An electron in a layer with image forces, an electric field and a magnetic field: Temple and Lehmann bounds

In effective atomic units, H = −½ d²/dz² − 0.25/z − 0.1z + 0.03125z² acts in the 1D continuum region 0 < z < 4, with ψ = 0 on both walls. The 1/z term is the attraction to an image charge. The electric force is 0.1, towards the right wall. A magnetic field B = 0.25 lies in the plane of the walls, and the momentum along them centres its parabola at z = 0. Enclose E, the lowest level.

Bounds, including intermediate ones, are rounded outwards (lower ones down, upper ones up). Gaps and percentages come from the printed numbers.

If E < ρ ≤ E₂, the second level, then (H − E)(H − ρ) ≥ 0. That gives Temple's E ≥ ⟨H⟩ − variance/(ρ − ⟨H⟩) whenever ⟨H⟩ < ρ. The terms −0.1z + 0.03125z² are at least −0.08. Removing the wall at z = 4 lowers every level, to the Coulomb level n = 2, so E₂ ≥ −0.25²/(2·2²) − 0.08 ≥ −0.08782. A share 0.16 of the kinetic energy holds −0.25/z above its level n = 1, −0.03125/0.16. The other 0.84 sees the empty cavity, whose second level exceeds 1.233, so E₂ ≥ 0.84·1.233 − 0.03125/0.16 − 0.08 ≥ 0.7604. The tangent 0.25/z ≤ (3/32)/z² + 1/6 turns the empty cavity's Bessel order 1/2 into 1/4. That function's second positive zero exceeds 5.906, so E₂ ≥ 5.906²/32 − 1/6 − 0.08 ≥ 0.8433. Rounding down, take ρ = 0.84.

Put z = 4x and write ψ = f(x). On 0 < x < 1,
  Hf = [−5x f″ − (10 + 64x² − 80x³)f]/(160x).
The measure is dx, and f needs f(0) = 0 and f(1) = 0. The first three basis functions are
  f₁ = x − x²,  Hf₁ = (1/16)x − (2/5)x² + (9/10)x³ − ½x⁴
  f₂ = x² − x³,  Hf₂ = −1/16 + (1/8)x + (1/16)x² − (2/5)x³ + (9/10)x⁴ − ½x⁵
  f₃ = x³ − x⁴,  Hf₃ = −(3/16)x + (5/16)x² + (1/16)x³ − (2/5)x⁴ + (9/10)x⁵ − ½x⁶
i, j | ⟨fᵢ, fⱼ⟩ | ⟨fᵢ, Hfⱼ⟩ | ⟨Hfᵢ, Hfⱼ⟩
1, 1 | 1/30 | 37/11200 | 2057/2016000
1, 2 | 1/60 | 11/4800 | 289/179200
2, 2 | 1/105 | 11/4032 | 15077/4435200
1, 3 | 1/105 | 17/10080 | 6709/3548160
2, 3 | 1/168 | 47/20160 | 159787/44352000
3, 3 | 1/252 | 4891/2217600 | 232823/52416000

Alone, f₁ has ⟨H⟩ = 111/1120 ≈ 0.0991 and variance 0.02079. Subtracting 0.02079/0.7409 ≈ 0.0281 gives E ≥ 0.0710.
The 2×2 secular equation 67200ε² − 77920ε + 6369 = 0 has roots 0.088492 and 1.0711 (rounded up), so E ≤ 0.088492. Lehmann's vector, which maximizes the Temple bound, is near
  f = 7f₁ − 3f₂ = 7x − 10x² + 3x³,
  Hf = 3/16 + (1/16)x − (239/80)x² + (15/2)x³ − (31/5)x⁴ + (3/2)x⁵,
with ⟨H⟩ = 303/3424 ≈ 0.08849 and variance 0.004785. Subtracting 0.004785/0.7515 ≈ 0.00637 gives E ≥ 0.08212.
The 3×3 secular equation ε³ − 4.041098ε² + 3.403210ε − 0.2669887 ≈ 0 has roots 0.087308, 1.0549 and 2.8990 (rounded up), so E ≤ 0.087308. Lehmann's vector is near
  f = 5f₁ − 2f₃ = 5x − 5x² − 2x³ + 2x⁴,
  Hf = (11/16)x − (21/8)x² + (35/8)x³ − (17/10)x⁴ − (9/5)x⁵ + x⁶,
with ⟨H⟩ = 63957/730400 ≈ 0.0875643 and variance 6.196e-4. Subtracting 6.196e-4/0.7524 ≈ 0.0008235 gives E ≥ 0.086740.

More polynomials close the gap, which is given relative to Δ = E₂ − E ≈ 0.910:
functions | Ritz upper | Temple with Ritz's vector | Lehmann lower | gap/Δ | seconds
1 | 0.100 | 0.071 | 0.071 | 0.032 | 0.001
2 | 0.0885 | 0.0821 | 0.0821 | 0.0070 | 0.002
3 | 0.08731 | 0.08601 | 0.08681 | 5.5e-4 | 0.003
4 | 0.08724 | 0.08686 | 0.08704 | 2.2e-4 | 0.005
6 | 0.08721767 | 0.08721705 | 0.08721740 | 3.0e-7 | 0.008
8 | 0.08721766009 | 0.08721765742 | 0.08721765911 | 1.1e-9 | 0.01

The lower bound that each floor gives, with three functions (the last is min Hψ/ψ for a polynomial with one node):
floor | ρ | Lehmann
free atom | −0.08782 | no bound
shared kinetic energy | 0.7604 | 0.086690
inverse-square tangent | 0.8433 | 0.086815
local energy | 0.996 | 0.087017
At ρ = 0.84, raising the lower bound from 0.08681 to 0.08721765911 closes 82% of the 3-function gap.

Local-energy bounds on the same level with ∂ψ/∂z = −σψ at z = 4:
σ | lower | upper
0 | −0.05621 | −0.05620
0.2 | −0.02872 | −0.02871
2 | 0.04787 | 0.04788
∞ (ψ = 0) | 0.08721 | 0.08722
The level crosses zero between σ = 0.2 and 2.